A particle in a polyiamond of 32 triangles

·· ·· ·· ▼A ▲B ▼C ▲D ·· ·· ··
·· ·· ▼E ▲F ▼G ▲H ▼I ▲J ▼K ▲L
·· ▼M ▲N ▼O ▲P ▼Q ▲R ▼S ·· ··
·· ·· ▼T ▲U ▼V ▲W ▼X ▲Y ▼Z ··
▲a ▼b ▲c ▼d ▲e ▼f ·· ·· ·· ··

These equilateral triangles of side 1 are joined along their common edges. Bound the lowest eigenvalue λ₁ of the continuum −∇² with hard walls. Which corners limit the accuracy?

Bounds are rounded outwards (lower ones down, upper ones up), and the tabulated levels μ are rounded down. Gaps come from the printed bounds.

The area is 8√3, so Faber–Krahn gives λ₁ ≥ 1.311. Along the three lattice directions, chord lengths ℓ are at most (5, 4, 4) in H, P, Q and V; (4, 4, 4) in F, G, O, R, W and X; (5, 4, 3) in I and U. Each chord costs at least π²/ℓ², |∇ψ|² is 2/3 of the three squared derivatives' sum, and no triangle, listed or not, has a smaller Σ1/ℓ² than the first, so λ₁ ≥ (2π²/3)(1/25 + 1/16 + 1/16) ≥ 1.085.

Crouzeix–Raviart functions are linear on each triangle and match only at edge midpoints. Their lowest level μ obeys μu = 16u − 4s, where s sums u over the other edges of an edge's two triangles. By Collatz–Wielandt, the largest s/u for any positive u on the 37 inner edges bounds μ from below:

edge | u | s | s/u ≤
AB | 22 | 26 + 53 = 79 | 3.591
BC | 26 | 22 + 53 + 18 = 93 | 3.577
BG | 53 | 22 + 26 + 65 + 76 = 189 | 3.567
CD | 18 | 26 + 36 = 62 | 3.445
DI | 36 | 18 + 68 + 44 = 130 | 3.612
EF | 37 | 65 + 69 = 134 | 3.622
FG | 65 | 53 + 37 + 69 + 76 = 235 | 3.616
FO | 69 | 37 + 65 + 60 + 86 = 248 | 3.595
GH | 76 | 53 + 65 + 68 + 89 = 275 | 3.619
HI | 68 | 36 + 76 + 89 + 44 = 245 | 3.603
HQ | 89 | 76 + 68 + 95 + 82 = 321 | 3.607
IJ | 44 | 36 + 68 + 23 + 32 = 159 | 3.614
JK | 23 | 44 + 32 + 7 = 83 | 3.609
JS | 32 | 44 + 23 + 49 = 116 | 3.625
KL | 7 | 23 | 3.286
MN | 27 | 60 + 35 = 95 | 3.519
NO | 60 | 69 + 27 + 35 + 86 = 217 | 3.617
NT | 35 | 27 + 60 + 39 = 126 | 3.600
OP | 86 | 69 + 60 + 95 + 87 = 311 | 3.617
PQ | 95 | 89 + 86 + 87 + 82 = 344 | 3.622
PV | 87 | 86 + 95 + 65 + 69 = 315 | 3.621
QR | 82 | 89 + 95 + 49 + 63 = 296 | 3.610
RS | 49 | 32 + 82 + 63 = 177 | 3.613
RX | 63 | 82 + 49 + 58 + 37 = 226 | 3.588
TU | 39 | 35 + 65 + 40 = 140 | 3.590
UV | 65 | 87 + 39 + 40 + 69 = 235 | 3.616
Ud | 40 | 39 + 65 + 19 + 21 = 144 | 3.600
VW | 69 | 87 + 65 + 58 + 40 = 250 | 3.624
WX | 58 | 63 + 69 + 40 + 37 = 209 | 3.604
Wf | 40 | 69 + 58 + 17 = 144 | 3.600
XY | 37 | 63 + 58 + 11 = 132 | 3.568
YZ | 11 | 37 | 3.364
ab | 2 | 6 | 3.000
bc | 6 | 2 + 19 = 21 | 3.500
cd | 19 | 40 + 6 + 21 = 67 | 3.527
de | 21 | 40 + 19 + 17 = 76 | 3.620
ef | 17 | 40 + 21 = 61 | 3.589

So μ ≥ 16 − 4×29/8 = 3/2, from JS. Liu's bound 1/λ₁ ≤ 1/μ + (0.1893h)² allows for what such functions miss on triangles of side h. With h = 1 it gives λ₁ ≥ 1.423. From above, take a continuous piecewise linear ψ with these values on the lattice with h = 1/2, where dots lie on the wall:

             ·   ·   ·   ·   ·
               ·   2   5   4   ·
         ·   ·   ·   8  10   7   ·   ·   ·
           ·   4  11  15  14   8   3   1   ·
     ·   ·   ·  11  17  18  14   6   ·   ·   ·
       ·   3  10  17  20  17   9   ·
         ·   7  14  18  17  11   ·   ·   ·
           ·   8  13  14  10   4   1   ·
     ·   ·   ·   7  10   7   ·   ·   ·
   ·   0   0   2   4   4   ·
 ·   ·   ·   ·   ·   ·   ·

With Σψ² = 4783 and Σψψ′ = 12599 over neighbouring pairs, λ₁ ≤ 32(14349 − 12599)/(14349 + 12599) ≤ 2.079. On finer meshes, the same two methods give:

h | edges | μ | lower | upper | gap/upper | time
1/2 | 170 | 1.7569 | 1.729 | 2.068 | 16% | 20 ms
1/4 | 724 | 1.834 | 1.826 | 1.952 | 6.5% | 30 ms
1/8 | 2984 | 1.865 | 1.863 | 1.913 | 2.6% | 80 ms
1/16 | 12112 | 1.878 | 1.877 | 1.898 | 1.1% | 0.9 s (also bounding λ₂ to λ₅)

The finest mesh also proves λ₂ ≥ ρ = 3.85. For a normalized trial state u of energy Λ < ρ and a field σ with div σ = −Λu, let η² = ∫|σ − ∇u|². Lehmann–Goerisch gives 1/λ₁ ≤ 1/Λ + ρη²/(Λ²(ρ − Λ)).

degree | triangles | η² | lower | upper Λ | gap/upper | time
2 | 128 | 0.037 | 1.843 | 1.914 | 3.7% | 20 ms
4 | 128 | 0.0093 | 1.875 | 1.894 | 1.0% | 30 ms
2 | 276, graded | 0.00493 | 1.8822 | 1.89194 | 0.51% | 30 ms
4 | 424, graded | 4.4×10⁻⁵ | 1.887563 | 1.887650 | 0.0046% | 90 ms

At a corner of angle θ, ψ grows as r to the power 180°/θ. With degree 4 and no grading, the small triangles that touch singular corners hold these shares of η²:

corner shared by | angle | exponent | share
EFMNO | 300° | 3/5 | 33.0%
ABEFG | 300° | 3/5 | 26.1%
RSXYZ | 300° | 3/5 | 22.4%
TUbcd | 300° | 3/5 | 10.1%
WXYf | 240° | 3/4 | 4.4%
DIJK | 240° | 3/4 | 2.8%
JKLS | 240° | 3/4 | 0.8%
the other five together | – | – | 0.1%

The rest of the mesh holds 0.3%.